The one-dimensional exponential model of H₄²⁺

Two electrons on a continuous line repel by w(r) = exp(−r/2), in atomic units. Fixed nuclei of charges 1, 1, 1 and 1 at x = −3.75, −1.75, 1.25 and 3.75 attract each with v(x) = −exp(−|x + 3.75|/2) − exp(−|x + 1.75|/2) − exp(−|x − 1.25|/2) − exp(−|x − 3.75|/2). E is the lowest singlet, and E′ the lowest triplet. Nuclear repulsion is not included.

Bounds, including those on v, orbital energies and Onsager's cost, are rounded outwards (lower ones down, upper ones up). Gaps come from the printed numbers.

Cutting the line at ±10 with Neumann conditions can only lower E, and v ≥ −0.065 outside. With one or two electrons out there, their repulsion dropped and the rest bounded as below, the energy is at least −1.349 − 0.065 = −1.414 or −2 × 0.065 = −0.130. So a lower bound for |x| < 10 holds on the whole line, up to −1.414.

At the nuclei, v(−3.75) = −1 − exp(−1) − exp(−2.5) − exp(−3.75) = −1.473, v(−1.75) = −exp(−1) − 1 − exp(−1.5) − exp(−2.75) = −1.655, v(1.25) = −exp(−2.5) − exp(−1.5) − 1 − exp(−1.25) = −1.592 and v(3.75) = −exp(−3.75) − exp(−2.75) − exp(−1.25) − 1 = −1.374. Inside the cuts, orbitals 1 to 4 have energies of at least −1.349, −1.200, −0.942, −0.738. Dropping w gives E ≥ −2 × 1.349 = −2.698.

Onsager: w is positive definite, so the two electrons with countercharges 0.3, 0.6, 0.6 and 0.3 at −3.75, −1.75, 1.25 and 3.75 have energy ≥ 0, self-terms included. In place of their repulsion, v becomes −0.7 exp(−|x + 3.75|/2) − 0.4 exp(−|x + 1.75|/2) − 0.4 exp(−|x − 1.25|/2) − 0.7 exp(−|x − 3.75|/2), at a cost of ½(2 + 0.3² + 0.6² + 0.6² + 0.3²)w(0) + 0.18w(2) + 0.18w(2.5) + 0.36w(3) + 0.18w(5) + 0.18w(5.5) + 0.09w(7.5) ≤ 1.677. The new levels inside the cuts give E ≥ −2 × 0.672 − 1.677 = −3.021, worse than dropping w.

A preliminary trial state gives E ≤ −2.4. Bazley's inequality w ≥ P[P(w + c)⁻¹P]⁻¹P − c holds for any projection P and shift c > 0. If P keeps the orbital products with energy under the cutoff −2.4 + c, all others stay at or above −2.4, and a finite matrix gives the bound. For the orbitals (1,1) alone, ⟨w⟩ ≈ 0.468 would become 1/2.320 − 0.1 ≈ 0.331 at c = 0.1. The cutoff −2.3 keeps (1,1), (1,2) and (2,2), where 1/(w + 0.1) ≈ [[2.320, −0.471, −0.965], [−0.471, 2.253, 0.653], [−0.965, 0.653, 3.279]]. From unrounded entries and orbital energies, H becomes [[−2.298, 0.066, 0.134], [0.066, −2.169, −0.076], [0.134, −0.076, −2.139]], which gives −2.412. The best trial state's main configurations in the first eight orbitals have these uncertified weights.
orbitals | energy | in that matrix's lowest state | in the best trial state
(1,1) | −2 × 1.349 = −2.698 | 0.6241 | 0.5558
(2,2) | −2 × 1.200 = −2.400 | 0.2410 | 0.2127
(1,2) | −1.349 − 1.200 = −2.549 | 0.1349 | 0.1265
(1,3) | −1.349 − 0.942 = −2.291 | left out | 0.1034
(2,3) | −1.200 − 0.942 = −2.142 | left out | 0.0011
(2,4) | −1.200 − 0.738 = −1.938 | left out | 0.0003
all others | – | under 0.0005 | 0.0002

Rayleigh–Ritz with walls at ±10 gives upper bounds, and gaps are relative to w's effect, 0.290.
c | cutoff | Neumann states | lower | upper | gap | time
0.1 | −2.3 | 3 | −2.412 | −2.350 | 21% | 20 ms
0.7 | −1.7 | 9 | −2.40859 | −2.40842 | 0.059% | 20 ms
1.5 | −0.9 | 28 | −2.408536 | −2.408459 | 0.027% | 30 ms
3 | 0.6 | 79 | −2.408511 | −2.408480 | 0.011% | 30 ms
10 | 7.6 | 316 | −2.4084983 | −2.4084947 | 0.0012% | 0.10 s
Neumann cuts at ±5 give −2.460 inside and −2.149 outside, and walls there give −2.367. Neumann cuts at ±7 give −2.409 inside and −1.640 outside, and walls there give −2.408. Altogether −2.4084983 ≤ E ≤ −2.4084947.

The same method encloses the other state.
state | bound without w (inside the cuts) | main orbitals and weight | lower | upper | minus E
lowest triplet | −2.549 | (1,2), 93% | −2.392758 | −2.392747 | [0.0157367, 0.0157513]

Moving the four nuclei gives:
spacings | nuclear repulsion | that plus E | E′ − E
1, 2, 1.5 | 1.9491 | [−1.22470, −1.22468] | [0.12626, 0.12630]
1.5, 2.5, 2 | 1.4173 | [−1.31942, −1.31940] | [0.04556, 0.04559]
2, 3, 2.5 | 1.047045004 | [−1.3614533, −1.3614496] | [0.0157367, 0.0157513]
2.5, 3.5, 3 | 0.7831 | [−1.36947, −1.36946] | [0.00567, 0.00569]
3.5, 4.5, 4 | 0.4496 | [−1.32941, −1.32940] | [0.00094, 0.00097]
So along this path the total has a local minimum between (2, 3, 2.5) and (3.5, 4.5, 4).